Delsarte–Yudin bounds for 81 particles on the sphere S² with the double-Gaussian potential exp(−2.5r²) − 0.25 exp(−0.625r²)

N = 81 classical particles lie on the unit sphere in ℝ³, and r is the chord between two. The energy E sums exp(−2.5r²) − 0.25 exp(−0.625r²) over all 3240 pairs, and E₀ is its minimum. Particles may coincide.

Bounds are rounded outwards (lower ones down, upper ones up). Gaps and the slack on the trial come from the printed bounds, and shares of the slack are rounded so that they add up.

Write exp(−2.5r²) − 0.25 exp(−0.625r²) as f(t), with t = x·y = 1 − r²/2. The zonal polynomials of S² are P₁ = t, P₂ = (3t² − 1)/2, P₃ = (5t³ − 3t)/2, P₄ = (35t⁴ − 30t² + 3)/8, P₅ = (63t⁵ − 70t³ + 15t)/8, … By the addition theorem, each structure factor S_k = 1 + (2/81) Σ_pairs P_k(t) is a sum of squares. For h = Σ c_k P_k,
E = 3280.5 c₀ − 40.5 h(1) + Σ_pairs (f − h) + 40.5 Σ_(k≥1) c_k S_k,
so E₀ ≥ 3280.5 c₀ − 40.5 h(1) if h ≤ f and c₁, c₂, … ≥ 0. Numerically f = 0.00820 + 0.136 P₁ + 0.218 P₂ + 0.186 P₃ + 0.113 P₄ + 0.0550 P₅ + 0.0224 P₆ + 0.00791 P₇ + 0.00246 P₈ + … No coefficient with 1 ≤ k ≤ 20 is below −10⁻⁵.

Linear programs find h, and interval arithmetic proves h ≤ f. The dual optimum (uncertified) gives a particle w partners at each contact point t, and its first negative S_k shows the least degree worth trying next.
degree | t (w) with w ≥ 0.01 | f(t) | lower bound | next S_k ≤ −0.002 (k ≤ 30) | seconds
1 | 0.261 (80) | −0.074 | −242 | S₂ = −31 | 0.02
2 | −1 (19.5), 0.328 (60.5) | −0.02, −0.073 | −196 | S₃ = −43 | 0.02
3 | −0.583 (40), 0.557 (40) | −0.034, −0.035 | −112 | S₄ = −29 | 0.04
4 | −1 (8.9), −0.3 (40.9), 0.668 (30.2) | −0.02, −0.048, 0.025 | −56.4 | S₅ = −31 | 0.05
5 | −0.778 (22.2), −0.014 (35.5), 0.75 (22.3) | −0.027, −0.064, 0.104 | −22.2 | S₆ = −24 | 0.06
7 | −0.863 (13.9), −0.351 (26), 0.319 (26), 0.834 (14.1) | −0.024, −0.045, −0.074, 0.233 | −5.22 | S₈ = −20 | 0.04
9 | −0.908 (9.4), −0.547 (19), −0.019 (22.6), 0.51 (19.1), 0.875 (9.9) | −0.023, −0.036, −0.064, −0.049, 0.321 | −3.565 | S₁₀ = −17 | 0.04
12 | −1 (1.6), …, −0.143 (17.6), 0.288 (16.8), 0.659 (12.8), 0.903 (6.9) | −0.02, …, −0.057, −0.074, 0.019, 0.394 | −3.46258 | S₁₃ = −13 | 0.05
30 | −1 (0.12), …, 0.436 (9.8), 0.662 (5.3), 0.744 (5.5), 0.912 (5.8) | −0.02, …, −0.064, 0.021, 0.097, 0.42 | −3.46191 | – | 0.09

The best of 25 descents has, numerically, the point group C2, 41 kinds of site and the Delaunay coordinations 5 (×16), 6 (×61), 7 (×4), with t from −1 to 0.931. Its S_k start 0, 0, 0, 3×10⁻¹⁰, 1×10⁻⁹, 2×10⁻⁸, 8×10⁻⁷, 9.2×10⁻⁶. Its verified energy gives −3.46191 ≤ E₀ ≤ −3.46186. Random positions average 26.58, so the correlation energy (the amount that the upper bound saves) is 30.04. Relative to the correlation energy, the gap is 794% at degree 1, 641% at 2, 361% at 3, 176% at 4, 62% at 5, 5.9% at 7, 0.34% at 9, 0.0024% at 12 and 0.00017% at 30.

A short certificate is exactly
h = 0.008151 + 0.13562 P₁ + 0.21819 P₂ + 0.18582 P₃ + 0.11302 P₄ + 0.05485 P₅ + 0.02227 P₆ + 0.00778 P₇ + 0.00229 P₈ + 0.00056 P₉,
with h ≤ f proved on 22 subintervals. It has h(1) = 0.748551 against f(1) = 0.75, so E₀ ≥ −3.577. Its slack on the trial is 0.115. From unrounded values, the S_k supply under 0.1% of that. The table shares out the rest, assigning the trial's pairs to the nearest local minimum of f − h.
t | P₁, P₂, P₃, P₄, P₅, P₆, P₇, P₈, P₉ | f | h | pairs | share of slack
−0.907 | −0.907, 0.734, −0.505, 0.251, −0.006, −0.2, 0.341, −0.405, 0.391 | −0.022979 | −0.022983 | 424 | 15.5%
−0.551 | −0.551, −0.045, 0.408, −0.36, 0.031, 0.269, −0.302, 0.076, 0.189 | −0.035542 | −0.035543 | 765 | 13.8%
−0.026 | −0.026, −0.499, 0.039, 0.372, −0.049, −0.308, 0.057, 0.267, −0.063 | −0.063419 | −0.063425 | 807 | 14.5%
0.509 | 0.509, −0.111, −0.434, −0.303, 0.07, 0.317, 0.24, −0.048, −0.26 | −0.049466 | −0.049470 | 777 | 26.1%
0.876 | 0.876, 0.651, 0.367, 0.074, −0.177, −0.346, −0.411, −0.372, −0.251 | 0.323841 | 0.323837 | 467 | 30.1%

The same h gives E₀ ≥ 0.0040755N² − 0.3742755N for every N.
N | lower | upper
79 | −4.133 | −4.024
80 | −3.859 | −3.747
81 | −3.577 | −3.46186
82 | −3.287 | −3.168
83 | −2.989 | −2.866